Is there a complete gap above band 1 of a hexagonal lattice with plane group p3m1?

An atom in the infinite continuum has H = −∇² + V with

V = 0.5 [sin x − sin y − sin(x − y)] − 0.2 [cos 3x + cos 3y + cos(3x − 3y)].

The coordinates are the phases bᵢ·r of the cell's reciprocal basis, so ∇² = ∂x² + ∂x∂y + ∂y², with energies in units of ħ²b₁²/2m. Reciprocal vectors G = (h, j) have integer entries, and |G|² = h² + hj + j². Bound Δ = min E₂(k) − max E₁(k), over the whole Brillouin zone of the primitive cell.

Bounds are rounded outwards (lower ones down, upper ones up), and squared distances are rounded up. Percentages and bounds on Δ come from the printed numbers, unless marked “before rounding” or “by slope”.

Term by term V ≥ −(0.5×3 + 0.2×3) = −2.1, and subdividing the cell proves V ≥ v = −1.9. Treated as separate oscillators (uncertified), the wells give Δ ≈ 0.72.

well at (in units of π) | per primitive cell | V | curvatures κ | quanta √(2κ) | lowest level
(4/3, 2/3) | 1 | −1.90 | 3.35, 3.35 | 2.59, 2.59 | 0.69
(0.73, 0.10) | 6 | −0.71 | 1.78, 2.75 | 1.89, 2.35 | 1.41
(0, 0) | 1 | −0.60 | 2.70, 2.70 | 2.32, 2.32 | 1.72
(2/3, 4/3) | 1 | 0.70 | 2.05, 2.05 | 2.02, 2.02 | 2.72

Symmetry and time reversal leave 1/12 of the zone, a triangle with corners Γ = (0, 0), M = (1/2, 0) and K = (1/3, 1/3), where |k|² ≤ 1/3. Plane waves up to a cutoff give upper bounds. On the rest H(k) ≥ d(G) = (|G| − |k|max)² − 1.9. If every d exceeds 0.7, subtracting Σ V|G⟩⟨G|V/(d − 0.7) over them (Schur) gives a lower matrix, whose levels below 0.7 are lower bounds at every k. Where a coarse search puts the edges, the two matrices give:

G² up to | waves | least d | E₁ at K | E₂ at M
3 | 13 | (√4 − 0.577)² − 1.9 ≈ 0.1 | ≤ −0.265, no lower bound | ≤ 0.287, no lower bound
4 | 19 | (√7 − 0.577)² − 1.9 ≈ 2.4 | [−0.325, −0.292] | [0.250, 0.268]
13 | 55 | (√16 − 0.577)² − 1.9 ≈ 9.8 | [−0.3041, −0.3030] | [0.26146, 0.26216]
27 | 97 | (√28 − 0.577)² − 1.9 ≈ 20.3 | [−0.303732, −0.303728] | [0.261648, 0.261650]

With 97 waves, the symmetry points and corners show that Δ ≤ 0.262 + 0.304 = 0.566:

k | levels for V = 0 | E₁ | E₂
Γ | 0, 1 (×6) | [−0.364, −0.363] | [0.626, 0.627]
M | 1/4 (×2) | [−0.312, −0.311] | [0.261, 0.262]
K | 1/3 (×3) | [−0.304, −0.303] | [0.264, 0.265]

In between, use that H(k) − |k|² is affine in k. Cut the domain into six cells and freeze the lowest state of each centre. Its energy is at least E₁ and convex in k, so the corners prove E₁ ≤ −0.271:

corners | top Ritz value there
Γ, (1/4, 0), (1/6, 1/6) | −0.344, −0.333, −0.320
(1/6, 1/6), (1/3, 1/12), (1/4, 1/4) | −0.325, −0.312, −0.303
(1/4, 0), (1/3, 1/12), (1/6, 1/6) | −0.334, −0.310, −0.327
(1/4, 0), M, (1/3, 1/12) | −0.320, −0.287, −0.317
(1/4, 1/4), (1/3, 1/12), K | −0.308, −0.301, −0.282
(1/3, 1/12), M, K | −0.306, −0.296, −0.271

For E₂, cut the domain afresh, and in each cell add to the lower matrix a large multiple of the projector on the centre's lowest state. That has rank one, so the least eigenvalue μ is still at most E₂. For any point c, μ − |k − c|² is concave in k, so its least value at the corners bounds the whole cell. With rounded entries this gives E₂ ≥ 0.241:

corners | μ there | c | squared distance to c | least difference
Γ, (1/4, 0), (1/6, 1/6) | 0.625, 0.375, 0.346 | (1/6, 1/6) | 0.084, 0.021, 0 | 0.346
(1/6, 1/6), (1/3, 1/12), K | 0.339, 0.291, 0.243 | (0.33, 0.3) | 0.067, 0.047, 0.002 | 0.241
(1/4, 0), (1/3, 1/12), (1/6, 1/6) | 0.378, 0.286, 0.353 | (1/3, 1/12) | 0.021, 0, 0.021 | 0.286
(1/4, 0), M, (1/3, 1/12) | 0.364, 0.241, 0.292 | M | 0.063, 0, 0.021 | 0.241
(1/3, 1/12), (5/12, 1/6), K | 0.281, 0.262, 0.255 | (0.33, 0.26) | 0.031, 0.009, 0.006 | 0.249
(1/3, 1/12), M, (5/12, 1/6) | 0.283, 0.259, 0.261 | (0.46, 0.08) | 0.016, 0.005, 0.006 | 0.254

Conversely, E₁ ≥ −0.3037314 at K and E₂ ≤ 0.2616491 at M, so Δ ≤ 0.5653805. The slack is the distance to that, as a share of its size. Now bisect the worst cell repeatedly, each half keeping its parent's bound if that is better. Here the corner values and distances aren't rounded. For comparison, the last column uses only that √(E + 1.9) has slope at most 1 in k, with at least as many cells.

cells | max E₁ ≤ | min E₂ ≥ | Δ ≥ | slack | time | Δ ≥, by slope
1 + 1 | −0.225 | 0.204 | 0.429 | 24% | 23 ms | −1.267
6 + 6 | −0.271 | 0.241 | 0.512 | 9.4% | 0.2 s | −0.307
24 + 24 | −0.3029 | 0.2608 | 0.5637 | 0.30% | 0.7 s | 0.197
100 + 100 | −0.3037287 | 0.2616482 | 0.5653769 | 0.00064% | 3.3 s | 0.400

So 0.5653769 ≤ Δ ≤ 0.5653805, and the gap is complete. Before rounding, the cutoff's uncertainty in the two levels behind the upper bound makes up nearly all of this interval. Discarding the cells whose bounds rule them out puts the maximum within 0.0082 of K and the minimum within 0.0091 of M, up to symmetry, so the gap is indirect. The oscillator estimate is about 1.3 times the gap.

The same proof at other depths gives:

V scaled by | max E₁ | min E₂ | Δ
0.25 | [0.209, 0.210] | [0.291, 0.292] | [0.081, 0.083]
0.5 | [0.059, 0.060] | [0.299, 0.300] | [0.239, 0.241]
0.75 | [−0.113, −0.112] | [0.287, 0.288] | [0.399, 0.401]
1 | [−0.3037314, −0.3037287] | [0.2616482, 0.2616491] | [0.5653769, 0.5653805]